Diamagnetism and the Landau bound combined

(a) A particle in the plane has H = Π² + V, where Π = p − A and ħ = 2m = 1. The field curl A is B = 4, and V = 2r² − r/2. Enclose its lowest energy E₀ over all angular momenta.
(b) As in (a), with V = 2r² − r.

Bounds are rounded outwards (lower ones down, upper ones up). Gaps and percentages come from the rounded numbers as printed.

(a) As [Π₁, Π₂] = iB, Π² − B is a square. By the diamagnetic inequality also Π² ≥ div W − W² for any radial field W, with div W = W′ + W/r. Mixing them in shares θ and 1 − θ gives H ≥ U = V + θB + (1 − θ)(div W − W²).

θ = 1 has U = 2r² − r/2 + 4, and
  U − 127/32 = 2r² − r/2 + 1/32 = 2(r − 1/8)² ≥ 0
so E₀ ≥ 127/32 > 3.968.

θ = 0 with W = 4r/3 has
  U = 2r² − r/2 + (8/3 − 16r²/9) = 2r²/9 − r/2 + 8/3
  U − 19/8 = 2r²/9 − r/2 + 7/24 = (2/9)(r − 9/8)² + 1/96 ≥ 0
so E₀ ≥ 19/8 = 2.375.

θ = 9/10 with W = 4r has
  U = 2r² − r/2 + (9/10)·4 + (1/10)(8 − 16r²) = 2r²/5 − r/2 + 22/5
  U − 106/25 = 2r²/5 − r/2 + 4/25 = (2/5)(r − 5/8)² + 3/800 ≥ 0
so E₀ ≥ 106/25 = 4.24.

Upper bound. Take A azimuthal, of size 2r. Radial states see the potential 6r² − r/2. The state ψ = e^(−a²r²/2) has ⟨rⁿ⁺²⟩/⟨rⁿ⟩ = (n + 2)/(2a²) and ⟨r⟩ = √π/(2a), and kinetic energy a². So ⟨H⟩ = a² + 6/a² − √π/(4a), which has a minimum near a = 1.54, and a = 3/2 gives E₀ ≤ 9/4 + 8/3 − √π/6 = 59/12 − √π/6 < 4.622.

So 4.240 ≤ E₀ ≤ 4.622, a gap of 9.4% of ⟨Π²⟩ (4.06). Numerically (uncertified) E₀ ≈ 4.6137. On the same scale the lower bounds 3.968, 2.375 and 4.240 miss it by 16%, 55% and 9.2%, and the upper by 0.20%.

(b) θ = 1 has U = 2r² − r + 4, and
  U − 31/8 = 2r² − r + 1/8 = 2(r − 1/4)² ≥ 0
so E₀ ≥ 31/8 = 3.875.

θ = 0 with W = r has
  U = 2r² − r + (2 − r²) = r² − r + 2
  U − 7/4 = r² − r + 1/4 = (r − 1/2)² ≥ 0
so E₀ ≥ 7/4 = 1.75.

θ = 9/10 with W = 3r has
  U = 2r² − r + (9/10)·4 + (1/10)(6 − 9r²) = 11r²/10 − r + 21/5
  U − 119/30 = 11r²/10 − r + 7/30 = (11/10)(r − 5/11)² + 1/165 ≥ 0
so E₀ ≥ 119/30 > 3.9666.

Upper bound. Take A azimuthal, of size 2r. Radial states see the potential 6r² − r. The state ψ = e^(−a²r²/2) has ⟨rⁿ⁺²⟩/⟨rⁿ⟩ = (n + 2)/(2a²) and ⟨r⟩ = √π/(2a), and kinetic energy a². So ⟨H⟩ = a² + 6/a² − √π/(2a), which has a minimum near a = 1.52, and a = 3/2 gives E₀ ≤ 9/4 + 8/3 − √π/3 = 59/12 − √π/3 < 4.3259.

So 3.9666 ≤ E₀ ≤ 4.3259, a gap of 8.9% of ⟨Π²⟩ (4.04). Numerically (uncertified) E₀ ≈ 4.32395. On the same scale the lower bounds 3.8750, 1.7500 and 3.9666 miss it by 11%, 64% and 8.8%, and the upper by 0.048%.